An acceptor in a cubic valence band

The Luttinger parameters are γ₁ = 1, γ₂ = 0.1 and γ₃ = 0.35. With spin-3/2 matrices J, in effective atomic units, H = 0.625p² − 0.1Σ_a p_a²J_a² − 0.35Σ_(a<b) p_ap_b(J_aJ_b + J_bJ_a) − 1/r. Enclose E, the lowest level with F_z = L_z + J_z ≡ 1/2 mod 4 and odd parity, in the 3D continuum.

Bounds, including intermediate ones, are rounded outwards (lower ones down, upper ones up). Gaps and percentages come from the printed numbers.

The bands' inverse masses are 0.8 and 1.2 along [001], and 0.3 and 1.7 along [111]. The kinetic energy is ½p·Gp for a 12×12 matrix G, whose symmetric choice has eigenvalues −0.08681 (×4), 1.037 (×4), 1.85 (×2) and 2.25 (×2). The momenta commute, so −0.38iε_abc J_c + 0.33iε_abc J_c³ can be added to G_ab for free, which makes them 0.2957 (×4), 0.3080 (×4), 1.80125 (×2) and 2.99125 (×2).

The kinetic energy is at least 0.1475p², and the sector's lowest Coulomb level has n = 2, so E ≥ −1/(2·0.295·2²) ≥ −0.4238. From above, the trial function r e^(−λr) with nℓ, m, spin = 2p, 1, −1/2 has ⟨H⟩ = 0.48λ² − 0.5λ, and λ = 0.52 gives E ≤ −0.1302.

To prove E ≥ ε, show that H − ε has no negative eigenvalue. For a share t of the kinetic energy, write H − ε = [t(p² + λ²)/2 − 1/r] + W. The bracket is diagonal in the Sturmians, which are Coulomb functions with the common exponent λ and ⟨1/r⟩ = 1. Its entries are tλn − 1, with n = radial nodes + ℓ + 1, so only the first few are negative. W is a sum of squares ‖Xψ‖². Projecting each Xψ on a few Sturmians can only lower it, and leaves a finite matrix (Bazley–Fox).

Now every square is projected on n ≤ N + 1 and ℓ ≤ max ℓ + 1. The upper bound is Rayleigh–Ritz's on n ≤ N, with its own λ, and both are checked in interval arithmetic.
N | max ℓ | functions | λ | t | lower | upper | gap/binding | seconds, given λ
2 | 1 | 3 | 1.5 | 0.27 | −0.313 | −0.221 | 0.34 | 0.08
3 | 2 | 6 | 1.4 | 0.29 | −0.306 | −0.221 | 0.31 | 0.05
4 | 3 | 16 | 1.4 | 0.28 | −0.2795 | −0.2667 | 0.047 | 0.06
6 | 5 | 47 | 1.4 | 0.28 | −0.2750 | −0.2726 | 0.0088 | 0.1
8 | 6 | 89 | 2 | 0.13 | −0.27415 | −0.27294 | 0.0044 | 0.1
11 | 7 | 212 | 2 | 0.13 | −0.273696 | −0.273551 | 5.3e-4 | 0.2
15 | 8 | 356 | 2 | 0.13 | −0.273665 | −0.273576 | 3.3e-4 | 0.5
19 | 9 | 690 | 2.5 | 0.087 | −0.2736312 | −0.2736217 | 3.5e-5 | 2
The binding energy obeys 0.2736217 ≤ −E ≤ 0.2736312, and relative gaps use its lower end. The earlier lower bound falls short of the best upper one by 55% (G's least eigenvalue).

At N = 11 and ε = −0.273696, W = ½p·(G − 0.13)p + 0.013696.

Keeping only the lowest angular momenta, at N = 11 and the same λ, with t searched afresh:
max ℓ | its weight in ψ at N = 19 (uncertified) | lower | upper
1 | 0.9188 | −0.321 | −0.221
3 | 0.0732 | −0.2777 | −0.2681
5 | 0.0074 | −0.27406 | −0.27303

The best Ritz function's moments (uncertified), with the first trial's in brackets, are ⟨1/r⟩ ≈ 0.547 (0.260), ⟨r⟩ ≈ 2.33 (4.81), ⟨p²⟩ ≈ 1.33 (0.270), ⟨J_z⟩ ≈ 0.696 (−0.500) and ⟨J_z²⟩ ≈ 1.23 (0.250).

Other levels, bounded the same way:
sector | level | lower | upper | level − E ≥ | ≤
F_z ≡ 3/2 mod 4, even | 1 | −0.71697 | −0.71626 | −0.44335 | −0.44262
F_z ≡ 1/2 mod 4, even | 1 | −0.71697 | −0.71626 | −0.44335 | −0.44262
F_z ≡ 3/2 mod 4, odd | 1 | −0.27366 | −0.27357 | −0.00004 | 0.00007

Varying a factor on γ₂ and γ₃:
factor | binding at least | at most
0.3 | 0.14558 | 0.14559
0.6 | 0.17897 | 0.17898
0.9 | 0.24006 | 0.24010
1 | 0.27362 | 0.27364